Three strictly correlated electrons in a dot of 16 squares

In the continuous plane, the density ρ is constant on unit squares, listed with their lowest corners: A (3,0) 0.05, B (2,1) 0.1, C (3,1) 0.1, D (4,1) 0.1, E (0,2) 0.1, F (1,2) 0.1, G (2,2) 0.1, H (3,2) 0.1, J (0,3) 0.15, K (1,3) 0.15, L (2,3) 0.2, M (3,3) 0.15, P (1,4) 0.25, Q (2,4) 0.35, R (2,5) 0.65, Y (2,6) 0.35. Pairs at distance d repel with w = 1/d. V is the least mean repulsion of any plan, a joint distribution of the 3 positions with density ρ.

Bounds on V are rounded outwards (lower ones down, upper ones up). Gaps come from the printed numbers.

With ∫rρ = (7.1, 12.3) and ∫r²ρ = 77.300, the mean d² of a pair is at most (77.300 − 201.7/3) ≈ 10.07, which would need a fixed centre of mass. As w is falling and convex in d², V ≥ 0.945.

A plan on cell centres becomes a continuous one, with the same distances, when all particles slide together across their cells. This one gives V ≤ 1.211:
probability | cells | d² | repulsion, rounded
0.05 | ALR | 10, 26, 4 | 0.316 + 0.196 + 0.500 = 1.012
0.1 | BQY | 9, 25, 4 | 0.333 + 0.200 + 0.500 = 1.033
0.1 | CPR | 13, 17, 2 | 0.277 + 0.243 + 0.707 = 1.227
0.1 | DKR | 13, 20, 5 | 0.277 + 0.224 + 0.447 = 0.948
0.05 | ELR | 5, 13, 4 | 0.447 + 0.277 + 0.500 = 1.224
0.05 | EQY | 8, 20, 4 | 0.354 + 0.224 + 0.500 = 1.078
0.1 | FQY | 5, 17, 4 | 0.447 + 0.243 + 0.500 = 1.190
0.1 | GQY | 4, 16, 4 | 0.500 + 0.250 + 0.500 = 1.250
0.1 | HPR | 8, 10, 2 | 0.354 + 0.316 + 0.707 = 1.377
0.1 | JLR | 4, 8, 4 | 0.500 + 0.354 + 0.500 = 1.354
0.05 | JMR | 9, 8, 5 | 0.333 + 0.354 + 0.447 = 1.134
0.05 | KMR | 4, 5, 5 | 0.500 + 0.447 + 0.447 = 1.394
0.05 | MPR | 5, 5, 2 | 0.447 + 0.447 + 0.707 = 1.601

For a lower bound, take any plan and round each coordinate up or down at random, independently and without bias, to a mesh of spacing h. That adds a variance of h²/6 on average, so if w″ ≤ κ the repulsion rises by at most κh²/6 for each pair and axis, or κh² in all. Lowering 1/d to (3c² − d²)/(2c³) for d < c makes κ = 2/c³. Whatever the plan, each cell's weight goes equally to its corners, giving node occupations m. So for any potential u on the nodes, the rounded plan costs at least the mesh bound, Σmu + min(repulsion − Σu), minimized over all their configurations. For h = 1 and c = 2.6, with an optimal u rounded:
y = 0, x = 3, 4: m = 0.0125, 0.0125; u = 0.021, 0
y = 1, x = 2, 3, 4, 5: m = 0.025, 0.0625, 0.0625, 0.025; u = 0.118, 0.118, 0.083, 0.026
y = 2, x = 0, 1, 2, 3, 4, 5: m = 0.025, 0.05, 0.075, 0.1, 0.075, 0.025; u = 0.124, 0.219, 0.275, 0.268, 0.184, 0.097
y = 3, x = 0, 1, 2, 3, 4: m = 0.0625, 0.125, 0.1375, 0.1375, 0.0625; u = 0.216, 0.373, 0.467, 0.432, 0.279
y = 4, x = 0, 1, 2, 3, 4: m = 0.0375, 0.1375, 0.2375, 0.175, 0.0375; u = 0.241, 0.435, 0.569, 0.538, 0.338
y = 5, x = 1, 2, 3: m = 0.0625, 0.3125, 0.25; u = 0.435, 0.553, 0.535
y = 6, x = 2, 3: m = 0.25, 0.25; u = 0.438, 0.417
y = 7, x = 2, 3: m = 0.0875, 0.0875; u = 0.246, 0.235
Rounded down, Σmu is 1.1957 and the minimum is −0.1650, with particles at (2, 1), (2, 5) and (3, 5).

Finer meshes, with upper bounds from sliding plans across cells of side h (the best of which stands for V in gap/V), give
h | nodes | c | mesh bound | κh², rounded up | V ≥ | V ≤ | gap/V | time
1 | 29 | 2.6 | 1.030 | 0.114 | 0.916 | 1.211 | 26% | 0.03 s
1/2 | 89 | 2.2 | 1.099 | 0.047 | 1.052 | 1.155 | 9.0% | 0.1 s
1/3 | 181 | 2.1 | 1.113 | 0.024 | 1.089 | 1.146 | 5.0% | 0.6 s
1/4 | 305 | 2 | 1.122 | 0.016 | 1.106 | 1.142 | 3.2% | 3 s

Averages over the finest plan (uncertified):
one electron in | the others' centre | nearest neighbour
A, around (3.5, 0.5) | (2.3, 4.7) | 3.5
B, around (2.5, 1.5) | (2.4, 5.2) | 2.9
C, around (3.5, 1.5) | (2.2, 4.9) | 3.2
D, around (4.5, 1.5) | (2.1, 4.5) | 3.5
E, around (0.5, 2.5) | (2.6, 4.8) | 2.8
F, around (1.5, 2.5) | (2.5, 5.5) | 2.4
G, around (2.5, 2.5) | (2.3, 5.6) | 2.4
H, around (3.5, 2.5) | (2.0, 4.8) | 2.8
J, around (0.5, 3.5) | (2.9, 4.3) | 2.5
K, around (1.5, 3.5) | (3.2, 4.2) | 2.1
L, around (2.5, 3.5) | (2.3, 4.3) | 2.0
M, around (3.5, 3.5) | (1.5, 4.3) | 2.2
P, around (1.5, 4.5) | (3.0, 4.0) | 1.9
Q, around (2.5, 4.5) | (2.2, 4.3) | 2.0
R, around (2.5, 5.5) | (2.3, 3.1) | 2.0
Y, around (2.5, 6.5) | (2.2, 3.5) | 2.0